A ring of 19 squares around 1/3 of a flux quantum

· · A B · · ·
· · C D E F ·
G H I ○ ○ J ·
K L ○ ○ ○ M N
· O P Q R S ·

A flux f = 1/3 threads the hole ○, and the lettered unit squares are field-free, with Neumann walls. Bound the lowest eigenvalue λ₁ of the continuum magnetic Laplacian.

Bounds, including those on the difference between two levels, are rounded outwards (lower ones down, upper ones up). Gaps and that difference come from the printed bounds.

For an upper bound, let ψ have constant modulus, and let its phase change only across the strips from the hole to the outside: E, J, P, Q and R of length 1; BD, KL and MN of length 2; ACI and GHI of length 3. They cross at right angles in I, and add like resistors, to Σ1/length = 43/6, so λ₁ ≤ (2π/3)²/(19×43/6) ≤ 0.0323.

From below, split ψ into its means on the squares and a remainder, which costs at least π². That gives 1/λ₁ ≤ 1/a + 1/π², where a is the lowest level of the squares' graph Laplacian, with the phase 2π/3 on OP. Less 0.0168, that matrix has these Gaussian pivots:

square | neighbours | diagonal | pivot
A | B C | 1.9832 | 1.983
B | A D | 1.9832 | 1.479
C | A D I | 2.9832 | 2.307
D | B C E | 2.9832 | 1.528
E | D F | 1.9832 | 1.329
F | E J | 1.9832 | 1.231
G | H K | 1.9832 | 1.983
H | G I L | 2.9832 | 2.479
I | C H | 1.9832 | 0.750
J | F M | 1.9832 | 1.098
K | G L | 1.9832 | 1.318
L | H K O | 2.9832 | 1.026
M | J N S | 2.9832 | 2.041
N | M | 0.9832 | 0.493
O | L P | 1.9832 | 0.981
P | O Q | 1.9832 | 0.964
Q | P R | 1.9832 | 0.946
R | Q S | 1.9832 | 0.926
S | M R | 1.9832 | 0.00067

All 19 are positive, so a > 0.0168 and λ₁ ≥ 0.0167. On Crouzeix–Raviart triangles of diameter h:

h | edges | Liu's bound | linear Ritz | gap/Ritz | time
1 | 131 | 0.0186 | 0.0234 | 21% | 10 ms
1/2 | 490 | 0.0198 | 0.0218 | 9.2% | 20 ms
1/4 | 1892 | 0.02041 | 0.02117 | 3.6% | 50 ms
1/8 | 7432 | 0.02063 | 0.02093 | 1.4% | 0.3 s

Given Liu's bound on a higher level, Lehmann–Goerisch with quartic elements encloses two.

f | graph bound | given | λ₁ | λ₂ | strips' bound
1/16 | 0.000599 | λ₃ ≥ 0.214 | 0.0007455 to 0.0007457 | 0.1557 to 0.1558 | 3π²/26144 ≤ 0.00114
1/8 | 0.00239 | λ₃ ≥ 0.232 | 0.002977 to 0.002978 | 0.1402 to 0.1404 | 3π²/6536 ≤ 0.00454
1/4 | 0.00953 | λ₃ ≥ 0.272 | 0.01181 to 0.01182 | 0.1066 to 0.1067 | 3π²/1634 ≤ 0.0182
1/3 | 0.0167 | λ₃ ≥ 0.298 | 0.02077 to 0.02078 | 0.08597 to 0.08598 | 8π²/2451 ≤ 0.0323
3/8 | 0.0210 | λ₃ ≥ 0.309 | 0.02602 to 0.02603 | 0.07654 to 0.07656 | 27π²/6536 ≤ 0.0408
7/16 | 0.0280 | λ₃ ≥ 0.321 | 0.03427 to 0.03428 | 0.06424 to 0.06426 | 147π²/26144 ≤ 0.0555
1/2 | 0.0327 | λ₃ ≥ 0.325 | 0.03931 to 0.03932 | 0.05785 to 0.05786 | 6π²/817 ≤ 0.0725

At f = 1/2 they avoid crossing by 0.0185 to 0.0186, and the lower quartic state has these probabilities, in percent and uncertified:

  ·   · 9.1 8.7   ·   ·   ·
  ·   · 8.9 8.1 5.9 4.0   ·
8.5 8.5 8.9   ○   ○ 2.3   ·
8.0 7.3   ○   ○   ○ 0.7 0.8
  · 5.5 3.3 1.2 0.2 0.1   ·